When does the tail 1/r⁸ + 4/r¹⁰ outside a hard core first bind in four dimensions, ℓ = 0? Pointwise and averaged bounds

Take H = −∇² − g v(r) (ħ = 1, mass ½) in the continuum in four dimensions, with v(r) = 1/r⁸ + 4/r¹⁰ outside a hard core at r = 1, where the wavefunction vanishes. Bound states with ℓ = 0 appear at g = g₁, g₂, …. Write the radial function at zero energy as f/r², and bound g₁ by iterating from f₀ = 1 − 1/r. Compare the start 1 − 1/r⁴, and the case of ℓ = 1.

Bounds are rounded outwards (lower ones down, upper ones up), and Temple's parameter ρ is rounded down. Errors and gaps come from the printed numbers.

Let h = Gf be the bounded solution of −h″ + h′/r = v f with h(1) = 0. G has a positive kernel and eigenvalues 1/gⱼ, so g₁ lies between the extremes of f/Gf for any positive f (Collatz–Wielandt). Put fₙ₊₁ = Gfₙ.

v f₀ = 1/r⁸ − 1/r⁹ + 4/r¹⁰ − 4/r¹¹
f₁ = 269/18480 − 1/(48r⁶) + 1/(63r⁷) − 1/(20r⁸) + 4/(99r⁹)
f₀/f₁ has an interior minimum just above 19 at r ≈ 1.07, and has its maximum 1/(269/18480) = 18480/269 ≈ 68.699 at r = ∞. Then f₂, f₃ and f₄ are found in the same way, but not written out.

G is symmetric, so aᵢ₊ⱼ = ∫₁^∞ v fᵢ fⱼ dr/r depends only on i + j, and each aₖ/aₖ₊₁ is a Rayleigh quotient above g₁.
a₀ = 1/8 − 2/9 + 1/2 − 8/11 + 1/3 = 7/792 ≈ 0.008838384
a₁ ≈ 0.00038826494, a₀/a₁ = 69638800/3059191 ≈ 22.76380
a₂ ≈ 0.000017495842, a₁/a₂ ≈ 22.19184
a₃ ≈ 7.9201546×10⁻⁷, a₂/a₃ ≈ 22.09028
a₄ ≈ 3.5887597×10⁻⁸, a₃/a₄ ≈ 22.06934

Temple's inequality needs a number ρ ≤ g₂. Here Tr G = ∫₁^∞ r v (1 − 1/r²) dr/2 = 17/240 ≈ 0.070833, so g₁ ≤ a₁/a₂ ≤ 22.2 gives g₂ ≥ 1/(17/240 − 1/22.2) ≥ 38.7. With ρ = 38.7, g₁ ≥ (ρaₖ₊₁ − aₖ)/(ρaₖ₊₂ − aₖ₊₁) if the numerator is positive, and k = 0 gives about 0.00618747/0.000288824. The row for fₙ gives the extremes of fₙ₋₁/fₙ, and then Temple's lower and Rayleigh's upper bound from the unrounded moments up to a₂ₙ, each pair with its relative gap.

iterate | least ratio | greatest | gap/g₁ | Temple | Rayleigh | gap/g₁
f₁ | 19.0 | 68.7 | 225% | 21.42 | 22.20 | 3.5%
f₂ | 21.06 | 24.0 | 13% | 22.041 | 22.0694 | 0.13%
f₃ | 21.79 | 22.39 | 2.7% | 22.0624 | 22.06376 | 0.0062%
f₄ | 21.997 | 22.129 | 0.60% | 22.063411 | 22.063480 | 0.00031%

A validated node count gives 22.0634647 < g₁ < 22.0634648, and g₂ ≈ 97.55. Measured from the middle of that interval, the last step divided the least ratio's error by 4.1 and Rayleigh's by 19. Knowing g₂ ≥ 97.5 would raise Temple's bound at f₂ to 22.06321, and cut its error from 0.10% to 0.0012%.

Starting instead from f₀ = 1 − 1/r⁴:
v f₀ = 1/r⁸ + 4/r¹⁰ − 1/r¹² − 4/r¹⁴
f₁ = 13/336 − 1/(48r⁶) − 1/(20r⁸) + 1/(120r¹⁰) + 1/(42r¹²)
f₀/f₁ has an interior minimum just above 21.48 at r ≈ 1.2, and has its maximum 1/(13/336) = 336/13 ≈ 25.846 at r = ∞.
v f₁ = 13/(336r⁸) + 13/(84r¹⁰) − 1/(48r¹⁴) − 2/(15r¹⁶) − 23/(120r¹⁸) + 2/(35r²⁰) + 2/(21r²²)
f₂ = 2879/1663200 − 13/(16128r⁶) − 13/(6720r⁸) + 1/(8064r¹²) + 1/(1680r¹⁴) + 23/(34560r¹⁶) − 1/(6300r¹⁸) − 1/(4620r²⁰)
f₁/f₂ has an interior minimum just above 21.99 at r ≈ 1.2, and has its maximum (13/336)/(2879/1663200) = 64350/2879 ≈ 22.352 at r = ∞.
a₀ = 1/8 + 2/5 − 1/6 − 4/7 + 1/16 + 2/9 = 361/5040 ≈ 0.07162698
a₁ = 392627/121080960 ≈ 0.003242682, a₀/a₁ = 8672664/392627 ≈ 22.08881
a₂ ≈ 0.0001469522, a₁/a₂ ≈ 22.06623
So a₁/a₂ gives g₁ ≤ 22.0663, an error of 0.013% instead of 0.62%, and f₁/f₂ lies between 21.990 and 22.36, a gap of 1.7% instead of 13%.

For ℓ = 1, the radial function is f/r³, −h″ + 3h′/r = v f with h(1) = 0, and aᵢ₊ⱼ = ∫₁^∞ v fᵢ fⱼ dr/r³. From f₀ = 1 − 1/r:
v f₀ = 1/r⁸ − 1/r⁹ + 4/r¹⁰ − 4/r¹¹
f₁ = 4021/360360 − 1/(60r⁶) + 1/(77r⁷) − 1/(24r⁸) + 4/(117r⁹)
f₀/f₁ has an interior minimum just above 26.1 at r ≈ 1.1, and has its maximum 1/(4021/360360) = 360360/4021 ≈ 89.619 at r = ∞. Then f₂ is found in the same way, but not written out.
a₀ = 1/10 − 2/11 + 5/12 − 8/13 + 2/7 = 311/60060 ≈ 0.005178155
a₁ ≈ 0.00017780025, a₀/a₁ ≈ 29.12344
a₂ ≈ 6.1916726×10⁻⁶, a₁/a₂ ≈ 28.71603
a₃ ≈ 2.1622140×10⁻⁷, a₂/a₃ ≈ 28.63580
a₄ ≈ 7.5555651×10⁻⁹, a₃/a₄ ≈ 28.61750
Tr G = 7/120 ≈ 0.058333 and g₁ ≤ a₁/a₂ ≤ 28.72 allow ρ = 42.5. Temple's quotient at f₂ is about (2.99774×10⁻⁶)/(1.04890×10⁻⁷), so the moments give 28.579 ≤ g₁ ≤ 28.6176, while f₁/f₂ lies between 27.75 and 31.3. These gaps are 0.13% and 12% of the node count's g₁ ≈ 28.61.